Li₂He⁷⁺ as a scalene triangle: a lower bound from the local energy, built term by term

An electron moves around these fixed nuclei, with positions (x, y, z) in bohr:
  1: charge 2 at (−0.41, 0.16, 0)
  2: charge 3 at (−0.08, −0.22, 0)
  3: charge 3 at (0.19, 0.18, 0)
E is the ground-state energy. In atomic units, without the constant repulsion between the nuclei, H = −∇²/2 + V, where V is the sum over the nuclei of −(charge)/(distance from the nucleus). Write Δ for ∇².
A variational calculation with many Gaussians gives E ≈ −15.424 (computed). The task is to prove a lower bound without a basis set.

Terms that are alike share a coefficient, and are written as sums:
  Σ is over all the nuclei
  Σ_A is over nucleus 1
  Σ_B is over nucleus 2
  Σ_C is over nucleus 3
  Σ_K is over the pair (1, 2), 0.50 apart
  Σ_L is over the pair (2, 3), 0.48 apart
  Σ_T is over the triple (1, 2, 3)
Inside a sum, a, b and d are the electron's distances from the first, second and third nucleus. So |∇a| = 1 and Δa = 2/a, and c = ∇a·∇b is the cosine of the angle between the directions to the two nuclei. Also r² = x² + y² + z².

The local energy of φ = exp(−S) is
  W = Hφ/φ = V + ΔS/2 − |∇S|²/2.
For any state ψ, integration by parts gives ⟨ψ|H − W|ψ⟩ = ∫|∇ψ − ψ∇φ/φ|²/2 ≥ 0, so E ≥ inf W (Barta's inequality). Here S must be finite inside the region. It may have cusps, but no kink across a surface, which would add a delta function to W. W is concave in the coefficients of S, so optimizing them is a convex problem with one constraint for each configuration, and only a few constraints are active. Adding a multiple of f to S changes W at the rate Δf/2 − ∇S·∇f. It can raise the best bound by at most its coefficient times the sum of these rates, weighted by the active constraints' Lagrange multipliers. Limits are for ε → 0⁺. Where W diverges, the constraint is that its leading coefficient is not negative, and the rates are those of that coefficient. The rates use the printed coefficients. Multipliers and optimized values are only computed. The multipliers add up to 1, apart from those where W diverges, and negligible ones are left out. “Proved” means that W ≥ the bound was verified for all configurations by interval arithmetic on boxes, with 1/r as a coordinate far away, and with each pole bounded through its coefficient. Proved bounds are rounded down, and the gaps and their percentages come from the bounds and E as printed.

Start with S = α Σ_A(a) + β Σ_B(a) + γ Σ_C(a), a product of orbitals on all the nuclei. W's poles at the nuclei must not be negative, so α ≥ 2, β ≥ 3 and γ ≥ 3. But far away all the ∇a are parallel, so |∇S|² tends to at least 64, and the best bound is only −32. S needs each cusp only near its own nucleus.

Each new term comes from a scan of simple ones, with additive constants sized from the variational calculation. Every candidate in turn is added, with all the coefficients roughly optimized, and one is picked by how close its bound comes to the computed E, with a penalty for a long formula. The other candidates shown are sampled afterwards, favouring those that gain, but leaving out any that beat it or nearly tie. Pairs of the candidates shown are tried too, though some may be skipped. A pair is kept only if it looks clearly better than those tried that include the term picked and have no tiny coefficient. The search also tries dropping a term that it added earlier, or changing any additive constant in it. These tries are reported only when they are adopted.

Round 1. About 310 candidates are tried for a term δf, including these:
  f = ln(Σ(1/(2 + a))), for which, with m for the sum, ∇m = Σ((−1/(2 + a)²)∇a), Δm = Σ(2/(2 + a)³ − 2/(a(2 + a)²)) and Δf = Δm/m − |∇m|²/m².
  f = ln(Σ_A(exp(−2.5a)) + Σ_B(exp(−2.5a)) + 1.5 Σ_C(exp(−2.5a))).
  f = Σ_K(ln(a² + b²)), Δf = Σ_K(12/(a² + b²) − 4a²/(a² + b²)² − 4b²/(a² + b²)² − 8abc/(a² + b²)²).
  f = Σ_A(1/(0.03 + a²)), Δf = Σ_A(8a²/(0.03 + a²)³ − 6/(0.03 + a²)²).
  f = ln(0.5 Σ_A(exp(−2.5a)) + Σ_B(exp(−2.5a)) + Σ_C(exp(−2.5a))).
  f = 1/Σ(a), for which, with m for the sum, ∇m = Σ((1)∇a), Δm = Σ(2/a) and Δf = 2|∇m|²/m³ − Δm/m².
With all the coefficients optimized again:
  f | best δ | bound
  ln(Σ(1/(2 + a))) | −26 | −18.7
  ln(Σ_A(exp(−2.5a)) + Σ_B(exp(−2.5a)) + 1.5 Σ_C(exp(−2.5a))) | −1.6 | −16.3
  Σ_K(ln(a² + b²)) | no gain (meaning under about 1% of what is left to gain)
  Σ_A(1/(0.03 + a²)) | no gain
  ln(0.5 Σ_A(exp(−2.5a)) + Σ_B(exp(−2.5a)) + Σ_C(exp(−2.5a))) | −1.5 | −15.9
  1/Σ(a) | −0.17 | −28.9
Keep ln(0.5 Σ_A(exp(−2.5a)) + Σ_B(exp(−2.5a)) + Σ_C(exp(−2.5a))), so that S = α Σ_A(a) + β Σ_B(a) + γ Σ_C(a) + δ ln(0.5 Σ_A(exp(−2.5a)) + Σ_B(exp(−2.5a)) + Σ_C(exp(−2.5a))).
With δ = −1.54, γ = 0.37, β = 0.47 and α = 0.2, E ≥ −15.94 is proved, which leaves a gap of 0.52 to the computed E.
At the optimum, the active constraints are:
  (1) (−0.125, −0.036, 0.255), 0.32 from nucleus 2: multiplier 0.72
  (2) (0.29, 0.26, 0), 0.13 from nucleus 3: multiplier 0.15
  (3) (−0.09, −0.37, 0), 0.15 from nucleus 2: multiplier 0.13

Round 2. About 280 candidates are tried for a term ηf, including these:
  f = Σ_B(√(0.3 + a²)), Δf = Σ_B(3/√(0.3 + a²) − a²/((0.3 + a²)√(0.3 + a²))).
  f = ln(Σ_A(exp(−2.5a)) + Σ_B(exp(−2.5a)) + 0.03 Σ_C(exp(−2.5a))).
  f = √(0.3 + r²), Δf = 3/√(0.3 + r²) − r²/((0.3 + r²)√(0.3 + r²)).
  f = Σ_L((a − b)²), Δf = Σ_L(12 − 4a/b − 4b/a − 4c).
  f = Σ_K(ln(0.3 + (a − b)²)), Δf = Σ_K(4(a − b)/(a(0.3 + (a − b)²)) − 4(a − b)/(b(0.3 + (a − b)²)) + 4(1 − c)/(0.3 + (a − b)²) + 8(a − b)²(c − 1)/(0.3 + (a − b)²)²).
With all the coefficients optimized again:
  f | rates at (1), (2), (3) | weighted sum | best η | bound
  Σ_B(√(0.3 + a²)) | 0.73, −2.0, 1.3 | 0.39 | 0.32 | −15.84
  ln(Σ_A(exp(−2.5a)) + Σ_B(exp(−2.5a)) + 0.03 Σ_C(exp(−2.5a))) | −0.062, 6.8, −2.2 | 0.69 | 0.093 | −15.88
  √(0.3 + r²) | 0.71, −0.79, −0.64 | 0.31 | 1.0 | −15.65
  Σ_L((a − b)²) | 1.3, −5.7, −4.2 | −0.47 | −0.073 | −15.89
  Σ_K(ln(0.3 + (a − b)²)) | 5.7, 1.9, −7.3 | 3.4 | 0.026 | −15.85
Keep √(0.3 + r²), so that S = α Σ_A(a) + β Σ_B(a) + γ Σ_C(a) + δ ln(0.5 Σ_A(exp(−2.5a)) + Σ_B(exp(−2.5a)) + Σ_C(exp(−2.5a))) + η√(0.3 + r²).
With η = 1, δ = −1.8, γ = −0.188, β = −0.11 and α = 0.07, E ≥ −15.66 is proved, which leaves a gap of 0.24.
At the optimum, the active constraints are:
  (1) (−0.19, −0.04, 0.37), 0.43 from nucleus 2: multiplier 0.77
  (2) (−0.09, −0.03, 0.14), 0.24 from nucleus 2: multiplier 0.18
  (3) (−0.05, −0.27, 0), 0.058 from nucleus 2: multiplier 0.04
  (4) (0.202, 0.185, 0), 0.013 from nucleus 3: multiplier 0.01

Round 3. About 270 candidates are tried for a term ζf, including these:
  f = ln(Σ_A(exp(−4a)) + Σ_B(exp(−4a)) + 2 Σ_C(exp(−4a))).
  f = x/(0.3 + r²), Δf = 8r²x/(0.3 + r²)³ − 10x/(0.3 + r²)².
  f = Σ_T(abd/(a + b + d)³).
  f = ln(Σ_A(exp(−1.5a)) + 0.2 Σ_B(exp(−1.5a)) + Σ_C(exp(−1.5a))).
  f = ln(Σ_A(exp(−1.5a)) + 0.5 Σ_B(exp(−1.5a)) + Σ_C(exp(−1.5a))).
The rates are left out, because not all their weighted sums are reliable.
With all the coefficients optimized again:
  f | best ζ | bound
  ln(Σ_A(exp(−4a)) + Σ_B(exp(−4a)) + 2 Σ_C(exp(−4a))) | 0.12 | −15.591
  x/(0.3 + r²) | 0.045 | −15.571
  Σ_T(abd/(a + b + d)³) | 0.099 | −15.640
  ln(Σ_A(exp(−1.5a)) + 0.2 Σ_B(exp(−1.5a)) + Σ_C(exp(−1.5a))) | 0.13 | −15.643
  ln(Σ_A(exp(−1.5a)) + 0.5 Σ_B(exp(−1.5a)) + Σ_C(exp(−1.5a))) | 0.29 | −15.640
Keep x/(0.3 + r²), so that S = α Σ_A(a) + β Σ_B(a) + γ Σ_C(a) + δ ln(0.5 Σ_A(exp(−2.5a)) + Σ_B(exp(−2.5a)) + Σ_C(exp(−2.5a))) + η√(0.3 + r²) + ζx/(0.3 + r²).
With ζ = 0.045, η = 1.1, δ = −1.774, γ = −0.13, β = −0.076 and α = −0.09, E ≥ −15.575 is proved, which leaves a gap of 0.15.
At the optimum, the active constraints are:
  (1) (−0.251, 0.098, 0.343), 0.38 from nucleus 1: multiplier 0.71
  (2) (0.14, −0.13, 0), 0.24 from nucleus 2: multiplier 0.18
  (3) (0.25, 0.21, 0), 0.067 from nucleus 3: multiplier 0.05
  (4) (−0.14, 0.06, 0), 0.29 from nuclei 1 and 2: multiplier 0.05
  (5) (−0.074, −0.235, 0), 0.016 from nucleus 2: multiplier 0.01

Round 4. About 240 candidates are tried for a term κf, including these:
  f = Σ_L((a − b)²).
  f = ln(30 Σ_A(exp(−6a)) + Σ_B(exp(−6a)) + Σ_C(exp(−6a))).
  f = x²y²/(0.03 + r²)³, Δf = 2x²/(0.03 + r²)³ + 2y²/(0.03 + r²)³ − 66x²y²/(0.03 + r²)⁴ + 48r²x²y²/(0.03 + r²)⁵.
  f = Σ_K(a/(a + b)), Δf = Σ_K(2/(a(a + b)) − 2(2 + c)/(a + b)² − 2a/(b(a + b)²) + 4a(1 + c)/(a + b)³).
  f = Σ_A(1/(0.03 + a²)).
  f = Σ_T(ln(a² + b² + d²)).
One more from the sample is left out, because its weighted sum of rates is unreliable.
With all the coefficients optimized again:
  f | rates at (1), (2), (3), (4), (5) | weighted sum | best κ | bound
  Σ_L((a − b)²) | 0.82, 3.0, −12, 2.3, −55 | 0.087 | no gain
  ln(30 Σ_A(exp(−6a)) + Σ_B(exp(−6a)) + Σ_C(exp(−6a))) | −0.37, 4.6, −24, −26, −130 | −3.2 | −0.012 | −15.543
  x²y²/(0.03 + r²)³ | 4.5, −220, −59, −57, 25 | −42 | −0.00013 | −15.568
  Σ_K(a/(a + b)) | 0.65, −1.4, 0.26, 2.4, −98 | −0.64 | −0.013 | −15.566
  Σ_A(1/(0.03 + a²)) | 69, 23, 28, −69, 50 | 52 | 0.00073 | −15.550
  Σ_T(ln(a² + b² + d²)) | −5.0, 2.7, −7.5, 29, −1.3 | −2.0 | −0.0039 | −15.567
Keep ln(30 Σ_A(exp(−6a)) + Σ_B(exp(−6a)) + Σ_C(exp(−6a))), so that S = α Σ_A(a) + β Σ_B(a) + γ Σ_C(a) + δ ln(0.5 Σ_A(exp(−2.5a)) + Σ_B(exp(−2.5a)) + Σ_C(exp(−2.5a))) + η√(0.3 + r²) + ζx/(0.3 + r²) + κ ln(30 Σ_A(exp(−6a)) + Σ_B(exp(−6a)) + Σ_C(exp(−6a))).
With κ = −0.012, ζ = 0.04, η = 1.07, δ = −1.742, γ = −0.104, β = −0.044 and α = −0.12, E ≥ −15.549 is proved, which leaves a gap of 0.13.
At the optimum, the active constraints are:
  (1) (−0.44, −0.27, 0), 0.36 from nucleus 2: multiplier 0.34
  (2) (0.13, −0.12, 0), 0.23 from nucleus 2: multiplier 0.21
  (3) (−0.28, 0.04, 0.38), 0.42 from nucleus 1: multiplier 0.2
  (4) (0.2, 0.29, 0), 0.11 from nucleus 3: multiplier 0.13
  (5) (−0.08, −0.01, 0.07), 0.22 from nucleus 2: multiplier 0.1
  (6) (−0.14, −0.25, 0), 0.067 from nucleus 2: multiplier 0.02

Round 5. About 230 candidates are tried for a term νf, including these:
  f = Σ_L(ln(0.03 + ab)), Δf = Σ_L(2a/(b(0.03 + ab)) + 2b/(a(0.03 + ab)) + 2c/(0.03 + ab) − a²/(0.03 + ab)² − b²/(0.03 + ab)² − 2abc/(0.03 + ab)²).
  f = Σ_A(√(0.03 + a²)), Δf = Σ_A(3/√(0.03 + a²) − a²/((0.03 + a²)√(0.03 + a²))).
  f = Σ_A(√(0.3 + a²)), Δf = Σ_A(3/√(0.3 + a²) − a²/((0.3 + a²)√(0.3 + a²))).
  f = x/(0.3 + r²)², Δf = 24r²x/(0.3 + r²)⁴ − 20x/(0.3 + r²)³.
With all the coefficients optimized again:
  f | rates at (1), (2), (3), (4), (5), (6) | weighted sum | best ν | bound
  Σ_L(ln(0.03 + ab)) | −9.9, 5.4, −8.4, 9.4, 7.8, 60 | −0.71 | no gain
  Σ_A(√(0.03 + a²)) | 0.054, −0.77, −0.16, −0.59, 3.2, 1.4 | 0.096 | 0.13 | −15.530
  Σ_A(√(0.3 + a²)) | 0.38, −0.37, 0.25, −0.24, 2.4, 1.3 | 0.34 | 0.15 | −15.513
  x/(0.3 + r²)² | 0.65, −46, 0.84, −9.1, 30, 28 | −6.9 | −0.0033 | −15.533
Keep Σ_A(√(0.3 + a²)), so that S = α Σ_A(a) + β Σ_B(a) + γ Σ_C(a) + δ ln(0.5 Σ_A(exp(−2.5a)) + Σ_B(exp(−2.5a)) + Σ_C(exp(−2.5a))) + η√(0.3 + r²) + ζx/(0.3 + r²) + κ ln(30 Σ_A(exp(−6a)) + Σ_B(exp(−6a)) + Σ_C(exp(−6a))) + ν Σ_A(√(0.3 + a²)).
With ν = 0.15, κ = −0.015, ζ = 0.036, η = 1.05, δ = −1.735, γ = −0.093, β = −0.035 and α = −0.208, E ≥ −15.514 is proved, which leaves a gap of 0.090.
At the optimum, the active constraints are:
  (1) (−0.26, −0.07, 0.55), 0.60 from nucleus 2: multiplier 0.31
  (2) (−0.16, 0.04, 0), 0.27 from nucleus 2: multiplier 0.22
  (3) (0.2, −0.15, 0), 0.29 from nucleus 2: multiplier 0.21
  (4) (0.21, 0.33, 0), 0.15 from nucleus 3: multiplier 0.17
  (5) (−0.16, −0.26, 0), 0.089 from nucleus 2: multiplier 0.09

Round 6. About 230 candidates are tried for a term τf, including these:
  f = Σ_T(ln(a² + b² + d²)).
  f = Σ_T(abd/(a + b + d)³).
  f = ln(Σ_A(exp(−6a)) + Σ_B(exp(−6a)) + 2 Σ_C(exp(−6a))).
  f = Σ_B(ln(1 + a)), Δf = Σ_B(2/(a(1 + a)) − 1/(1 + a)²).
One more from the sample is left out, because its weighted sum of rates is unreliable.
With all the coefficients optimized again:
  f | rates at (1), (2), (3), (4), (5) | weighted sum | best τ | bound
  Σ_T(ln(a² + b² + d²)) | −8.9, 28, −2.1, −6.5, −0.22 | 1.8 | 0.0074 | −15.507
  Σ_T(abd/(a + b + d)³) | −0.032, −0.51, −0.099, 0.0031, 0.56 | −0.092 | −0.13 | −15.506
  ln(Σ_A(exp(−6a)) + Σ_B(exp(−6a)) + 2 Σ_C(exp(−6a))) | 19, −0.86, 3.5, −11, −32 | 1.7 | 0.021 | −15.490
  Σ_B(ln(1 + a)) | −1.85, 1.56, 0.604, −1.98, 6.21 | 0.12 | no gain
Keep ln(Σ_A(exp(−6a)) + Σ_B(exp(−6a)) + 2 Σ_C(exp(−6a))), so that S = α Σ_A(a) + β Σ_B(a) + γ Σ_C(a) + δ ln(0.5 Σ_A(exp(−2.5a)) + Σ_B(exp(−2.5a)) + Σ_C(exp(−2.5a))) + η√(0.3 + r²) + ζx/(0.3 + r²) + κ ln(30 Σ_A(exp(−6a)) + Σ_B(exp(−6a)) + Σ_C(exp(−6a))) + ν Σ_A(√(0.3 + a²)) + τ ln(Σ_A(exp(−6a)) + Σ_B(exp(−6a)) + 2 Σ_C(exp(−6a))).
With τ = 0.02, ν = 0.16, κ = −0.01, ζ = 0.026, η = 1.02, δ = −1.835, γ = −0.146, β = −0.09 and α = −0.185, E ≥ −15.492 is proved, which leaves a gap of 0.068.

In all, S = −0.185 Σ_A(a) − 0.09 Σ_B(a) − 0.146 Σ_C(a) − 1.835 ln(0.5 Σ_A(exp(−2.5a)) + Σ_B(exp(−2.5a)) + Σ_C(exp(−2.5a))) + 1.02√(0.3 + r²) + 0.026x/(0.3 + r²) − 0.01 ln(30 Σ_A(exp(−6a)) + Σ_B(exp(−6a)) + Σ_C(exp(−6a))) + 0.16 Σ_A(√(0.3 + a²)) + 0.02 ln(Σ_A(exp(−6a)) + Σ_B(exp(−6a)) + 2 Σ_C(exp(−6a)))
gives E ≥ −15.492. The gap is 0.44% of the binding energy, −E.